Band bottom of a hexagonal array of dots and antidots with plane group p3

A particle in the infinite continuum has H = −∇²/(4π²) + V. The cell is spanned by two unit vectors 120° apart. With centres in fractional coordinates, V = 2 in a disc of radius 0.07 centred at (0, 0); V = −2 in discs of radius 0.14 centred at (0.1, 13/30), (1/3, 0.9) and (17/30, 2/3); and V = 0 elsewhere. Bound its least energy E₀.

Bounds are rounded outwards (lower ones down, upper ones up), and each term in a sum's upper bound is rounded up. Percentage widths come from the printed numbers.

The discs fill f = π×0.07²/(√3/2) ≈ 0.017775 and 3×π×0.14²/(√3/2) ≈ 0.2133 of the cell. So ⟨V⟩ ≈ −0.3911, its variance is σ² ≈ 0.7714, and −2 ≤ E₀ ≤ −0.391. Wave vectors are listed in the reciprocal basis, so exp(2πi G·r) is periodic for integers G = (h, j), and |G|² = (4/3)[h² + hj + j²]. The ground state is periodic, and every wave but the constant has kinetic energy t = |G|² ≥ 4/3. Temple's bound fails, since 4/3 − 2 doesn't exceed ⟨V⟩. Capping all those t at 4/3 lowers H to 4/3 + V minus 4/3 times the projector on the constant. So E is a lower bound if 4/3 + V − E is positive, with harmonic mean at least 4/3. At E = −1.155 that mean is 1/(0.017775/(4/3 + 3.155) + 0.2133/(4/3 − 0.845) + 0.768925/(4/3 + 1.155)) ≈ 1.3338.

The Fourier coefficients are V(G) = Σ V f F S, where F = 2J₁(x)/x at x = 2π|G| × radius, and S is the mean of exp(−2πi G·r) over the centres. Let w sum |V(G)|² over a set of equivalent G, so that by Parseval the w total σ². Off the constant, H ≥ t − 2, so by the Schur complement any E below −2/3 with Σ w/(t − 2 − E) ≤ ⟨V⟩ − E is a lower bound. Try E = −1.011, with F and w calculated from unrounded values:

G | count | t | x | F | S | w | w/(t − 0.989) ≤
(1, 0) | 6 | 4/3 | 0.51, 1.02 | 0.968, 0.876 | 1, −0.202 − 0.349i | 0.17447 | 0.5067
(1, 1) | 6 | 4 | 0.88, 1.76 | 0.906, 0.660 | 1, −0.256 − 0.594i | 0.2330 | 0.0774
(2, 0) | 6 | 16/3 | 1.02, 2.03 | 0.876, 0.566 | 1, 0.159 − 0.276i | 0.02694 | 0.0063
(1, 2) | 6 | 28/3 | 1.34, 2.69 | 0.791, 0.332 | 1, 0.819 + 0.018i | 0.04617 | 0.0056
(2, 1) | 6 | 28/3 | 1.34, 2.69 | 0.791, 0.332 | 1, −0.425 + 0.700i | 0.1055 | 0.0127
(3, 0) | 6 | 12 | 1.52, 3.05 | 0.737, 0.211 | 1, 0.127 | 0.00130 | 0.0002
(2, 2) | 6 | 16 | 1.76, 3.52 | 0.660, 0.074 | 1, −0.348 − 0.274i | 0.00754 | 0.0006
(1, 3) | 6 | 52/3 | 1.83, 3.66 | 0.636, 0.038 | 1, −0.248 − 0.130i | 0.00427 | 0.0003
(3, 1) | 6 | 52/3 | 1.83, 3.66 | 0.636, 0.038 | 1, 0.012 + 0.280i | 0.00313 | 0.0002

The remaining 0.169, or 22% of σ², has t ≥ 64/3 and adds at most 0.0084. The total, 0.6184, is under ⟨V⟩ − E ≥ 0.6199, so E₀ ≥ −1.011, which beats −1.155.

Now keep all waves below t = Λ, and write [g] for a function's matrix in them. Schur's bound subtracts ([V²] − [V]²)/(Λ − 2 − E) from [V]. Capping the kinetic energy at Λ replaces [V] by [1/(Λ + V − E)]⁻¹ − Λ + E, since a positive g is at least [1/g]⁻¹. Either way, E is a lower bound if t plus that matrix has no eigenvalue below E.

waves | Λ | Ritz (upper) | Schur | capped | width/(⟨V⟩ − E₀) | time
1 | 4/3 | −0.39 | −1.42 | −1.16 | 327% | 5 ms
7 | 4 | −0.51 | −0.80 | −0.74 | 98% | 6 ms
19 | 28/3 | −0.586 | −0.658 | −0.648 | 26% | 7 ms
73 | 28 | −0.6240 | −0.6314 | −0.6312 | 3.1% | 19 ms
199 | 76 | −0.6261 | −0.6278 | −0.6278 | 0.72% | 0.1 s
595 | 676/3 | −0.62664 | −0.62694 | −0.62694 | 0.13% | 2.3 s

So −0.62694 ≤ E₀ ≤ −0.62664. The table's percentages take ⟨V⟩ − E₀ as 0.23554. From 73 waves on, the width falls about as Λ^−1.5. The Ritz state has kinetic energy 0.24, and 0.39% and 44% of its weight in the two sets of discs, which fill 1.8% and 21%.

Second-order perturbation theory has Σw/t ≈ 0.1309 + 0.0583 + 0.0051 + 0.0049 + 0.0113 + 0.0001 + 0.0005 + 0.0002 + 0.0002, plus at most 0.0080. Its energy, in [−0.611, −0.602], is provably too high.

At other strengths:

V scaled by | ⟨V⟩ | capped, one wave | E₀ from 199 waves
−1 | 0.391 | −0.722 | [0.2085, 0.2096]
0.25 | −0.098 | −0.141 | [−0.1118, −0.1116]
1 | −0.391 | −1.155 | [−0.6278, −0.6261]
4 | −1.564 | −6.992 | [−4.629, −4.605]